Temple's inequality by Wick ordering in two dimensions

(a) A particle in two dimensions has H = −∇² + V with V = y⁴/5 + xy²/4 + 4x² (ħ²/2m = 1). E₀ is its lowest energy. Enclose E₀ from the mean and variance of H in a Gaussian.
(b) As in (a), with V = y⁴/5 + xy²/4 + 4x² + y².
(c) As in (a), with V = y⁴/5 + xy²/4 + 4x² + 4y².

Bounds are rounded outwards (lower ones down, upper ones up), and energy variances are rounded up. Gaps and percentages come from the rounded numbers as printed.

(a) The ground state is unchanged by every reversal of coordinates that keeps V; let E₁ be the next such level. With V₀ = 81x²/25 + 16y²/25,
  V − V₀ = (1/5)(y² + 5x/8 − 13/8)² + (1091/1600)(x + 325/1091)² + y²/100 − 3211/5455
V₀'s first such excited state is the one that grows as y² times its Gaussian, at 9/5 + 4/5 + 8/5 + 8/5 = 29/5, so E₁ ≥ 29/5 − 3211/5455 > 26/5 = ρ. If E₁ ≥ ρ, then (H − E₀)(H − ρ) ≥ 0, so a state of mean energy η < ρ and variance σ² gives Temple's bounds η − σ²/(ρ − η) ≤ E₀ ≤ η.

If a Gaussian φ² gives x the variance α, the Wick powers :x²: = x² − α, :x³: = x³ − 3αx and :x⁴: = x⁴ − 6αx² + 3α² are orthogonal, with ⟨(:xⁿ:)²⟩ = n!αⁿ. Mixed powers are their products. In them, the constant term of Hφ/φ is η and the rest gives σ².

Take φ = e^(−x² − y²/2), with variances (1/4, 1/2). Then
  Hφ/φ = y⁴/5 + xy²/4 − y² + 3
    = (1/5):y⁴: + (1/4):xy²: − (2/5):y²: + (1/8):x: + 53/20
  σ² = (1/5)²(3/2) + (1/4)²(1/8) + (2/5)²(1/2) + (1/8)²(1/4) ≤ 0.152
with 53% of that from :y²:. So η = 53/20 and E₀ ≥ 53/20 − 0.152/(26/5 − 53/20) = 13211/5100 > 2.590.

So 2.590 ≤ E₀ ≤ 2.650, a gap of 2.3% of the zero-point energy. Numerically (uncertified) E₀ ≈ 2.6173. On the same scale the lower bound misses it by 1.0%, and the upper by 1.2%.

(b) With V₀ = 121x²/36 + y²,
  V − V₀ = (1/5)(y² + 5x/8)² + 323x²/576
V₀'s first such excited state is the one that grows as x times its Gaussian, at 11/6 + 1 + 11/3 = 13/2, so E₁ ≥ 13/2 = ρ.

Take φ = e^(−x² − 3y²/4), with variances (1/4, 1/3). Then
  Hφ/φ = y⁴/5 + xy²/4 − 5y²/4 + 7/2
    = (1/5):y⁴: + (1/4):xy²: − (17/20):y²: + (1/12):x: + 63/20
  σ² = (1/5)²(8/27) + (1/4)²(1/18) + (17/20)²(2/9) + (1/12)²(1/4) ≤ 0.178
with 90% of that from :y²:. So η = 63/20 and E₀ ≥ 63/20 − 0.178/(13/2 − 63/20) = 20749/6700 > 3.0968.

Take φ = e^(−x² − 3y²/5), with variances (1/4, 5/12). Then
  Hφ/φ = y⁴/5 + xy²/4 − 11y²/25 + 16/5
    = (1/5):y⁴: + (1/4):xy²: + (3/50):y²: + (5/48):x: + 749/240
  σ² = (1/5)²(625/864) + (1/4)²(25/288) + (3/50)²(25/72) + (5/48)²(1/4) ≤ 0.0384
with 75% of that from :y⁴:. So η = 749/240 and E₀ ≥ 749/240 − 0.0384/(13/2 − 749/240) > 3.1094.

So 3.1094 ≤ E₀ ≤ 3.1209, a gap of 0.37% of the zero-point energy. Numerically (uncertified) E₀ ≈ 3.11708. On the same scale the lower bounds 3.0968 and 3.1094 miss it by 0.65% and 0.25%, and the upper bounds 3.1500 and 3.1209 by 1.1% and 0.12%.

(c) With V₀ = 121x²/36 + 4y²,
  V − V₀ = (1/5)(y² + 5x/8)² + 323x²/576
V₀'s first such excited state is the one that grows as x times its Gaussian, at 11/6 + 2 + 11/3 = 15/2, so E₁ ≥ 15/2 = ρ.

Take φ = e^(−x² − y²), with variances (1/4, 1/4). Then
  Hφ/φ = y⁴/5 + xy²/4 + 4
    = (1/5):y⁴: + (1/4):xy²: + (3/10):y²: + (1/16):x: + 323/80
  σ² = (1/5)²(3/32) + (1/4)²(1/32) + (3/10)²(1/8) + (1/16)²(1/4) ≤ 0.018
with 63% of that from :y²:. So η = 323/80 and E₀ ≥ 323/80 − 0.018/(15/2 − 323/80) > 4.03230.

Take φ = e^(−x² − 33y²/32), with variances (1/4, 8/33). Then
  Hφ/φ = y⁴/5 + xy²/4 − 65y²/256 + 65/16
    = (1/5):y⁴: + (1/4):xy²: + (521/14080):y²: + (2/33):x: + 78141/19360
  σ² = (1/5)²(32768/395307) + (1/4)²(32/1089) + (521/14080)²(128/1089) + (2/33)²(1/4) ≤ 0.00624
with 53% of that from :y⁴:. So η = 78141/19360 and E₀ ≥ 78141/19360 − 0.00624/(15/2 − 78141/19360) > 4.03440.

So 4.03440 ≤ E₀ ≤ 4.03621, a gap of 0.045% of the zero-point energy. Numerically (uncertified) E₀ ≈ 4.035630. On the same scale the lower bounds 4.03230 and 4.03440 miss it by 0.083% and 0.030%, and the upper bounds 4.03750 and 4.03621 by 0.046% and 0.014%.